Temple and Schur bounds for Ni₆ as a fan of 4 triangles

All 6 sites are Ni²⁺ (s = 1). H = Σ J Sᵢ·Sⱼ over 9 bonds (model values, cm⁻¹):
J = 12 on 1–2, 2–6, 3–4, 3–6, 4–5, 4–6, 5–6
J = 8 on 1–6, 2–3
Bound E(S), the lowest energy of total spin S, and find the ground state's spin.

Bounds are rounded outwards (lower ones down, upper ones up), and the squared elements w and the terms of Schur's sum are rounded up. Errors and differences come from the printed numbers.

With S(…) summing spins, H is H₀ = 12 S₁·S₂ + 12 S(3,5)·S₄ + 12 S(1…5)·S₆ plus V = −4 S₁·S₆ + 8 S₂·S₃. If S(1,2), S(3,5), S(3,4,5) and S(1…5) have spins a, b, c and d, H₀ has Kambe's levels ε = 6 a(a+1) − 6 b(b+1) + 6 c(c+1) − 6 d(d+1) + 6 S(S+1) − 48. Piece by piece,
  −4 S₁·S₆ ≥ −4×1×1 = −4
  8 S₂·S₃ ≥ −8×1×(1 + 1) = −16
So V ≥ −4 − 16 = −20.

By Weyl, a sector's nth level is at least its nth ε − 20; ρ is this bound for n = 2. Its first Kambe state has ⟨H⟩ = η ≥ E, where each bond of V adds J × projection factors × the dot product of the groups it joins. V's squared elements w to other states follow from 6j symbols, and only nonzero ones are listed. Temple gives E ≥ η − Σw/(ρ − η) if η < ρ. The Schur complement gives E ≥ L if L < ρ and Σ w/(ε − 20 − L) ≤ η − L.

S = 0, 15 multiplets: (a, b, c, d) = (0, 2, 1, 1) at ε = −84, (1, 2, 1, 1) at −72, (0, 1, 1, 1) at −60, (1, 1, 0, 1) at −60, …
  η = −84 + 0 + 0 = −84, and ρ = −92.
  To (1, 2, 1, 1) at −72: w = (−4×4 + 3×8)²×1/12 < 5.3334
  To (1, 1, 0, 1) at −60: w = 8²×5/27 < 11.852
  To (1, 1, 1, 1) at −48: w = 8²×5/36 < 8.8889
  To (1, 2, 2, 1) at −48: w = 8²×1/4 = 16
  To (1, 1, 2, 1) at −24: w = 8²×1/108 < 0.5926
  Temple fails, as η ≥ ρ.
  Schur: L = −92.79 works, as 5.3334/0.79 + 11.852/12.79 + 8.8889/24.79 + 16/24.79 + 0.5926/48.79 ≤ 6.7512 + 0.9267 + 0.3586 + 0.6455 + 0.0122 = 8.6942 ≤ 8.79.

S = 1, 36 multiplets: (a, b, c, d) = (1, 2, 1, 2) at ε = −84, (0, 2, 1, 1) at −72, (0, 2, 2, 2) at −72, (1, 2, 1, 1) at −60, …
  η = −84 − 4×(1/4)×(−3) + 8×(1/2)×(3/4) = −78, and ρ = −92.
  To (0, 2, 1, 1) at −72: w = 4²×5/9 < 8.889
  To (0, 2, 2, 2) at −72: w = 8²×3/20 = 9.6
  To (1, 2, 1, 1) at −60: w = 4²×5/48 < 1.667
  To (1, 1, 1, 2) at −60: w = 8²×5/192 < 1.667
  To (1, 2, 2, 2) at −60: w = 8²×27/320 = 5.4
  To (2, 2, 1, 2) at −60: w = (−2×4 + 3×8)²×3/64 = 12
  To (0, 1, 2, 2) at −48: w = 8²×1/180 < 0.3556
  To (2, 1, 0, 2) at −48: w = 8²×5/36 < 8.889
  To (2, 2, 1, 1) at −36: w = 4²×1/144 < 0.1112
  To (1, 1, 2, 2) at −36: w = 8²×1/320 = 0.2
  To (2, 1, 1, 2) at −36: w = 8²×5/64 = 5
  To (2, 2, 2, 2) at −36: w = 8²×21/320 = 4.2
  To (2, 1, 2, 2) at −12: w = 8²×7/2880 < 0.1556
  Temple fails, as η ≥ ρ.
  Schur: L = −93.4 works, as 8.889/1.4 + 9.6/1.4 + 1.667/13.4 + 1.667/13.4 + 5.4/13.4 + 12/13.4 + 0.3556/25.4 + 8.889/25.4 + 0.1112/37.4 + 0.2/37.4 + 5/37.4 + 4.2/37.4 + 0.1556/61.4 ≤ 6.35 + 6.858 + 0.125 + 0.125 + 0.403 + 0.896 + 0.014 + 0.35 + 0.003 + 0.006 + 0.134 + 0.113 + 0.003 = 15.38 ≤ 15.4.

S = 2, 40 multiplets: (a, b, c, d) = (1, 2, 2, 3) at ε = −72, (2, 2, 1, 3) at −72, (1, 2, 1, 2) at −60, (0, 2, 1, 1) at −48, …
  η = −72 − 4×(1/6)×(−4) + 8×(1/2)×(5/12)×2 = −66. The lowest ε is degenerate, so Weyl's E ≥ −92 stands.

S = 3, 29 multiplets: (a, b, c, d) = (2, 2, 2, 4) at ε = −60, (1, 2, 3, 4) at −48, (1, 2, 2, 3) at −36, (2, 2, 1, 3) at −36, …
  η = −60 − 4×(1/4)×(−5) + 8×(1/2)×(5/12)×4 = −145/3, between −48.334 and −48.333, and ρ = −68.
  To (1, 2, 3, 4) at −48: w = 8²×1/12 < 5.334
  To (1, 2, 2, 3) at −36: w = 4²×27/56 < 7.715
  To (2, 1, 2, 4) at −36: w = 8²×1/12 < 5.334
  To (2, 2, 3, 4) at −24: w = 8²×5/36 < 8.889
  To (2, 2, 2, 3) at −12: w = 4²×27/112 < 3.858
  Temple fails, as η ≥ ρ.
  Schur: L = −68.29 works, as 5.334/0.29 + 7.715/12.29 + 5.334/12.29 + 8.889/24.29 + 3.858/36.29 ≤ 18.394 + 0.628 + 0.435 + 0.366 + 0.107 = 19.93 ≤ 19.956.

Diagonalization certifies −85.71054 ≤ E(0) ≤ −85.71053. Errors from that upper end, relative to η − E ≈ −84 + 85.71053 = 1.71053, with Schur and Ritz keeping the lowest Kambe states exactly:
  Weyl: ≥ −104 (1069%)
  1 state: ≥ −92.79 (414%), ≤ −84 (100%)
  2 states: ≥ −87.80 (122%), ≤ −84.46 (73%)
  4 states: ≥ −86.26 (32%), ≤ −85.01 (41%)
  8 states: ≥ −85.722 (0.67%), ≤ −85.681 (1.7%)
  9 states: ≥ −85.7198 (0.54%), ≤ −85.683 (1.6%)
  14 states: ≥ −85.71061 (<0.01%), ≤ −85.7095 (0.060%)
Second-order perturbation theory, −84 − 5.3334/12 − 11.852/24 − 8.8889/36 − 16/36 − 0.5926/60 ≈ −85.640, is too high by 4.1% of η − E.

For other spins Weyl gives E(4) ≥ −56 from (2, 2, 3, 5), E(5) ≥ 4 from (2, 2, 3, 5), E(6) ≥ 76 from (2, 2, 3, 5). That leaves S = 0, 1 and 2 open. With every sector diagonalized, E(0) ≤ −85.71053 and any other spin has E ≥ −82.181, so 0 is lowest, by at least 3.52953 cm⁻¹.